Freezing one spin at a time: a lower bound for a 10-site piece of the triangular lattice in the attractive Hubbard model

The sites, with one orbital each, lie on a triangular grid:

   1   2   3
 4   5       6   7
       8   9  10

The 14 nearest-neighbour bonds are 1–2–3, 4–5, 6–7, 8–9–10, 1–4, 1–5, 2–5, 3–6, 5–8, 6–9, 6–10 and 7–10. The Hamiltonian is H = −t Σ hᵢⱼ + U Σ nᵢ↑nᵢ↓, where hᵢⱼ = Σσ (c†ᵢσ cⱼσ + h.c.) hops along a bond. Here t = 1 and U = −2, so energies are in units of t.

We bound E₀, the lowest energy of this finite lattice model with eight electrons, from below using only 10×10 matrices.

Bounds are rounded outwards (lower ones down, upper ones up), unless marked “about”. Gaps and percentages come from the printed numbers.

The one-electron levels are −2.935, −2.569, −1.072, −0.618, 0.285, 0.463, 1.158, 1.473, 1.618 and 2.197, so eight free electrons close a shell below a gap of 0.903. Minimizing the one-body part and the interaction separately gives about −22.39. From above, the best determinant found gives −17.820 and a Lanczos vector of spin 0 over 44,100 determinants gives E₀ ≤ −18.316, a correlation energy of 0.496.

Every multiplet has a state with four electrons of each spin. Write H = H↑ + H↓, where H↑ has the up spins' one-body terms and half of the interaction. The down electrons don't move in H↑ (a Falicov–Kimball model), so its minimum is found by freezing them on four sites, lowering those by 1, and filling the lowest four levels. H↓ has the same minimum. There are 210 patterns, in 110 symmetry classes, and all were bounded in interval arithmetic in <0.01 s. These are the lowest eight and the highest two. A bond is cut if just one of its ends holds a frozen electron.

frozen on | equivalent patterns | bonds cut | moving electrons there | energy ≥
{1, 3, 8, 10} | 1 | 10 | 2.48 | −9.3344
{1, 3, 6, 8} | 2 | 9 | 2.43 | −9.3119
{2, 4, 6, 8} | 2 | 11 | 2.49 | −9.2936
{1, 3, 7, 8} | 2 | 9 | 2.39 | −9.2850
{3, 5, 6, 8} | 1 | 8 | 2.36 | −9.2839
{3, 4, 6, 8} | 2 | 8 | 2.36 | −9.2815
{2, 3, 4, 8} | 2 | 7 | 2.28 | −9.2722
{1, 3, 8, 9} | 2 | 8 | 2.32 | −9.2718
{1, 4, 5, 7} | 2 | 5 | 1.78 | −8.7715
{1, 4, 7, 10} | 1 | 6 | 1.76 | −8.7518

With {1, 3, 8, 10} frozen, the filled levels are −3.333, −2.943, −1.759 and −1.299, and the next is 0.156. Before rounding, the filled levels add up to the table's first energy, so E₀ ≥ 2×(−9.3344) = −18.6688. That closes 91% of the distance from −22.39 to the upper bound and leaves 71% of the correlation energy.

Nothing yet makes the frozen and the moving electrons share one density, as the two spins do at Sᶻ = 0 in any multiplet. Adding Σ wᵢ(nᵢ↑ − nᵢ↓) to H↑ and subtracting it from H↓ leaves H unchanged, and keeps the halves mirror images. A moving electron now pays wᵢ and a frozen one −wᵢ. The table gives mean densities per spin and site for the pattern above, each rounded on its own, and tuned values of w, with w₁ = 0.

equivalent sites | frozen | moving | trial state | w
1, 10 | 1 | 0.50 | 0.34 | 0
2, 9 | 0 | 0.27 | 0.38 | −0.13
3, 8 | 1 | 0.74 | 0.61 | −0.35
4, 7 | 0 | 0.20 | 0.33 | −0.05
5, 6 | 0 | 0.29 | 0.35 | −0.04

lowest patterns now | bonds cut | filled levels' sum ≥ | Σw over the pattern | energy ≥
{2, 4, 6, 8} | 11 | −9.8449 | −0.57 | −9.2749
{2, 4, 5, 6} | 9 | −9.5337 | −0.26 | −9.2737
{1, 3, 8, 10} | 10 | −9.9733 | −0.7 | −9.2733
{1, 3, 7, 9} | 10 | −9.7993 | −0.53 | −9.2693
{2, 4, 6, 9} | 10 | −9.6190 | −0.35 | −9.2690
{1, 3, 5, 10} | 10 | −9.6524 | −0.39 | −9.2624

So E₀ ≥ 2×(−9.2749) = −18.5498, and the gap shrinks by 34%, to 47% of the correlation energy. For other U and electron numbers N the same steps give:

U | N | a lowest pattern at w = 0 | bonds cut | E₀ ≥ | with tuned w | E₀ ≤ (determinant)
−4 | 8 | {2, 4, 6, 8} | 11 | −24.117 | −24.032 | −22.049
0.5 | 8 | {1, 4, 6, 10} | 8 | −13.723 | −13.630 | −13.563
2 | 8 | {2, 4, 7, 9} | 10 | −12.054 | −11.837 | −11.108
4 | 8 | {2, 4, 7, 9} | 10 | −10.658 | −10.324 | −8.637
8 | 8 | {2, 4, 7, 9} | 10 | −9.067 | −8.759 | −6.138
16 | 8 | {1, 3, 7, 10} | 8 | −7.798 | −7.549 | −4.698
−2 | 2 | {5} | 4 | −6.407 | −6.271 | −6.115
−2 | 4 | {5, 6} | 8 | −12.537 | −12.229 | −11.991
−2 | 6 | {3, 5, 6} | 8 | −15.830 | −15.647 | −15.100
−2 | 10 | {2, 3, 4, 7, 8} | 9 | −20.316 | −20.066 | −19.238
−2 | 12 | {2, 3, 4, 7, 8, 9} | 10 | −21.786 | −21.207 | −20.633
−2 | 14 | {1, 2, 3, 4, 7, 8, 9} | 9 | −21.676 | −21.393 | −20.720